Certifying the spin gap of a C₁₀H₁₀ non-Kekulé diradical with one hexagon in the Hubbard model

The molecule is C₁₀H₁₀, with the SMILES [CH2]C([CH2])=Cc1ccccc1. Its 10 carbons, numbered in that order, have one π orbital each, and the 10 bonds are 1–2–3, 4–5–…–10, 2–4 and 5–10. The Hamiltonian is H = −t Σ hᵢⱼ + U Σ nᵢ↑nᵢ↓, where hᵢⱼ = Σσ (c†ᵢσ cⱼσ + h.c.) hops along a bond. Here t = 1 and U = 6, so energies are in units of t.

For 10 π electrons in this finite lattice model, E(S) is the lowest energy with total spin S. Which spin lies lowest, and by how much?

Bounds are rounded outwards (lower ones down, upper ones up). Gaps and ratios come from the rounded numbers.

The Hückel levels are ±2.175, ±1.732, ±1.126, ±1 and 0 (twice), so 10 free electrons leave an open shell, with two in the two orbitals at 0. That level is spanned by |1⟩ − |3⟩ and 2|1⟩ − 2|4⟩ + |6⟩ − |8⟩ + |10⟩. Atoms 1, 3, 4, 6, 8 and 10 form one sublattice, against four in the other, so Lieb's theorem gives S = 1, but not the size of the gap. The table has the first four of the six possible spins.

S | multiplets | free electrons | E(S) ≤ (Lanczos vector)
0 | 19,404 | −12.07 | −3.933
1 | 29,700 | −12.07 | −4.105
2 | 12,375 | −10.07 | −3.554
3 | 1,925 | −7.81 | −2.565

The trial states suggest Δ = E(0) − E(1) ≈ 0.172, but a positive lower bound on Δ needs a lower bound on E(0) above −4.105. We minimize ⟨H⟩ over moments for which ⟨A†B⟩ is a positive semidefinite matrix, and verify the dual solution in interval arithmetic. The sector enters as ⟨A†Z⟩ = 0 for Z = Σnᵢ − 10 and the total Sᶻ − S and S⁺, which annihilate a multiplet's top state. Moments are averaged over particle–hole conjugation and the four permutations of the atoms that preserve H. Rung 0 draws A and B from 1, cᵢσ, nᵢ, nᵢ↑nᵢ↓, cᵢ↑cᵢ↓ and the spins Sᵢ, and each later rung adds a family, all together with adjoints, spin-rotated images and i ↔ j.

rung | added | moments | seconds | E(0) ≥ | E(1) ≥ | Δ ≥ | Δ ≤
0 | – | 120 and 211 | 0.2 | −12.067 | −12.067 | −7.962 | 8.134
1 | nᵢ↓cᵢ↑ on the 10 atoms | 154 and 283 | 0.3 | −5.225 | −4.918 | −1.120 | 0.985
2 | Sᶻᵢcⱼ↑ + S⁻ᵢcⱼ↓ on the 10 bonds | 263 and 523 | 0.6 | −4.536 | −4.449 | −0.431 | 0.516
3 | Sᶻᵢcₖ↑ + S⁻ᵢcₖ↓ on the 12 pairs i, k two bonds apart | 474 and 979 | 2.2 | −4.289 | −4.309 | −0.184 | 0.376
4 | Sᵢ×Sⱼ on the 10 bonds | 496 and 1047 | 2.4 | −4.277 | −4.309 | −0.172 | 0.376
5 | c†ᵢσ cⱼσ′ and cᵢσ cⱼσ′ on the 10 bonds | 647 and 1386 | 4.4 | −4.268 | −4.307 | −0.163 | 0.374
6 | nᵢcⱼ↑ on the 10 bonds | 857 and 1839 | 9.5 | −4.259 | −4.298 | −0.154 | 0.365
7 | S⁺ᵢcⱼ↓ on the 10 bonds | 869 and 2397 | 20 | −4.259 | −4.286 | −0.154 | 0.353

No rung proves Δ > 0: the last leaves 0.326 between the bounds on E(0), which is 1.9 times the expected gap. The differences of each rung's two lower bounds, −0.307, −0.087, 0.020, 0.032, 0.039, 0.039 and 0.027 from rung 1 on, are only estimates, and rungs 1 and 2 have the sign opposite to the trial states'.

Fixing Sᶻ = 0 alone could never prove this order, since the triplet has such a component too. At rung 6 the bound with no condition on the spin is −4.337, against −4.259 for S = 0.

Some uncertified moments at rung 7, beside the symmetry-averaged trial states', are:

moment | S = 0, optimum | S = 0, trial | S = 1, optimum | S = 1, trial
⟨Sᶻ₁⟩ | 0.000 | 0.000 | 0.380 | 0.384
⟨Sᶻ₂⟩ | 0.000 | 0.000 | −0.180 | −0.195
⟨Sᶻ₄⟩ | 0.000 | 0.000 | 0.292 | 0.324
⟨Sᶻ₅⟩ | 0.000 | 0.000 | −0.087 | −0.130
⟨Sᶻ₆⟩ | 0.000 | 0.000 | 0.110 | 0.144
⟨Sᶻ₇⟩ | 0.000 | 0.000 | −0.049 | −0.090
⟨Sᶻ₈⟩ | 0.000 | 0.000 | 0.093 | 0.125
⟨h₁₂⟩ | 0.734 | 0.820 | 0.737 | 0.753
⟨h₂₄⟩ | 0.693 | 0.277 | 0.711 | 0.654
⟨h₄₅⟩ | 0.814 | 0.902 | 0.685 | 0.661
⟨h₅₆⟩ | 0.712 | 0.602 | 0.765 | 0.734
⟨h₆₇⟩ | 0.891 | 0.862 | 0.872 | 0.840
⟨h₇₈⟩ | 0.809 | 0.746 | 0.829 | 0.801
electrons per orbital at −1.126 | 1.580 | 1.509 | 1.569 | 1.527
electrons per orbital at −1.000 | 1.571 | 1.507 | 1.563 | 1.522
electrons per orbital at 0.000 | 1.000 | 1.000 | 1.000 | 1.000
electrons per orbital at 1.000 | 0.429 | 0.493 | 0.437 | 0.478

For other values of U the first rungs give these lower bounds on Δ.

U | E(1) ≤ | E(0) ≤ | difference | rung 1 | rung 2 | rung 3 | rung 4 | rung 5 | rung 6 | rung 7
1 | −9.972 | −9.801 | 0.171 | −0.276 | −0.087 | −0.022 | −0.022 | −0.007 | 0.001 | 0.001
2 | −8.202 | −7.954 | 0.248 | −0.568 | −0.195 | −0.081 | −0.081 | −0.066 | −0.056 | −0.056
4 | −5.630 | −5.395 | 0.235 | −0.999 | −0.386 | −0.179 | −0.174 | −0.162 | −0.151 | −0.151
8 | −3.191 | −3.060 | 0.131 | −1.074 | −0.396 | −0.151 | −0.134 | −0.129 | −0.121 | −0.121
16 | −1.658 | −1.591 | 0.067 | −0.724 | −0.235 | −0.062 | −0.044 | −0.043 | −0.038 | −0.038